Borromean windows of AABB and its parts, in soft-core wells

Particles move in the three-dimensional continuum at zero total momentum, with H = Σkᵢpᵢ² + gΣxᵢⱼ v(rᵢⱼ), p = −i∇ and v(r) = 4 exp(−(r/0.3)²) − exp(−r²). Here k = ħ²/2m is 1 for A and 1 for B, and x is 0 for AA, 1 for AB and 0.5 for BB. Like particles are bosons. For AAB, ABB and AABB, numbered as written, bound the critical g above which H has negative spectrum. Which can be bound while none of their parts is?

Bounds are rounded outwards (lower ones down, upper ones up), which can only narrow a proved window. The table's ratios come from the printed bounds, and are also rounded outwards.

Counting nodes at zero energy shows that p² + gv first binds at g₀ ∈ [3.2572, 3.2573]. So a pair binds at g₀(kᵢ + kⱼ)/x, which is in [6.514, 6.515] for AB and [13.028, 13.030] for BB.
If the kinetic energy T is at least Σaᵢⱼpᵢⱼ², with each pᵢⱼ conjugate to rᵢⱼ, then H ≥ 0 for g ≤ g₀ min(a/x). The naive shares (kᵢ + kⱼ)/(number of bodies − 1) drop each pair's overall motion, and Hall and Post's (kᵢ + kⱼ)(mᵢ + mⱼ)/Σm do not. Better still, take a simplex with squared edges Dᵢⱼ, put (Dⱼₗ − Dᵢₗ)/2Dᵢⱼ of each spectator's pₗ into pᵢⱼ, match T whenever pᵢ = −pⱼ and the rest vanish, and tune D until a is nearly proportional to x. Shares and their equations are exact rationals, used unrounded, and decimals of a/x are rounded down. In the other direction, a trial state has negative energy above g = ⟨T⟩/⟨−Σxv⟩.

AAB. For AB, the naive a/x = 1 gives 3.257, and Hall and Post's 4/3 gives 4.342. Edges D₁₂ = 38 and D₁₃ = 26 give p₁₂ = (p₁ − p₂)/2 and p₁₃ = (p₁ − p₃)/2 − (3/13)p₂. Matching needs
a₁₂ + (361/338) a₁₃ = 2
(1/4) a₁₂ + (725/676) a₁₃ = 2
so T = (4/363) p₁₂² + (676/363) (p₁₃² + p₂₃²). Now a/x ≥ 1.862, and nothing binds up to 6.064.

ABB. For AB and BB, the naive a/x = (1, 2) gives 3.257, and Hall and Post's (4/3, 8/3) gives 4.342. Edges D₁₂ = 21 and D₂₃ = 26 give p₁₂ = (p₁ − p₂)/2 + (5/42)p₃ and p₂₃ = (p₂ − p₃)/2. Matching needs
(505/441) a₁₂ + (1/4) a₂₃ = 2
(338/441) a₁₂ + a₂₃ = 2
so T = (1323/841) (p₁₂² + p₁₃²) + (668/841) p₂₃². Now a/x ≥ (1.573, 1.588), and nothing binds up to 5.123.

AABB. For AB and BB, the naive a/x = (2/3, 4/3) gives 2.171, and Hall and Post's (1, 2) gives 3.257. Edges D₁₂ = 79, D₁₃ = 64 and D₃₄ = 65 give p₁₂ = (p₁ − p₂)/2, p₁₃ = (p₁ − p₃)/2 − (15/128)p₂ + (1/128)p₄ and p₃₄ = (p₃ − p₄)/2. Matching needs
a₁₂ + 1.5237 a₁₃ ≈ 2
(1/4) a₁₂ + 1.4044 a₁₃ + (1/4) a₃₄ ≈ 2
1.0315 a₁₃ + a₃₄ ≈ 2
so T ≈ 0.009885 p₁₂² + 1.306 (p₁₃² + p₁₄² + p₂₃² + p₂₄²) + 0.6527 p₃₄². Now a/x ≥ (64/49, 1.305), and nothing binds up to 4.250.

Sums of correlated Gaussians (their number and time in brackets) give upper bounds. The last column is the critical g relative to the g at which one of the cluster's pairs first binds, so it is at most 1.
cluster | critical g ≥ | ≤, small basis | ≤, large basis | ratio
AAB | 6.064 | 6.562 (8, 0.1 s) | 6.469 (32, 0.7 s) | [0.930, 0.994]
ABB | 5.123 | 6.052 (8, 0.1 s) | 5.996 (32, 0.7 s) | [0.786, 0.921]
AABB | 4.250 | 5.277 (10, 0.3 s) | 5.245 (48, 6.9 s) | [0.652, 0.806]
AAB is bound with no bound part for 6.469 < g ≤ 6.514. ABB is bound with no bound part for 5.996 < g ≤ 6.514. AABB has negative spectrum before any pair does, but ABB is only excluded up to 5.123, so which of them binds first is undecided.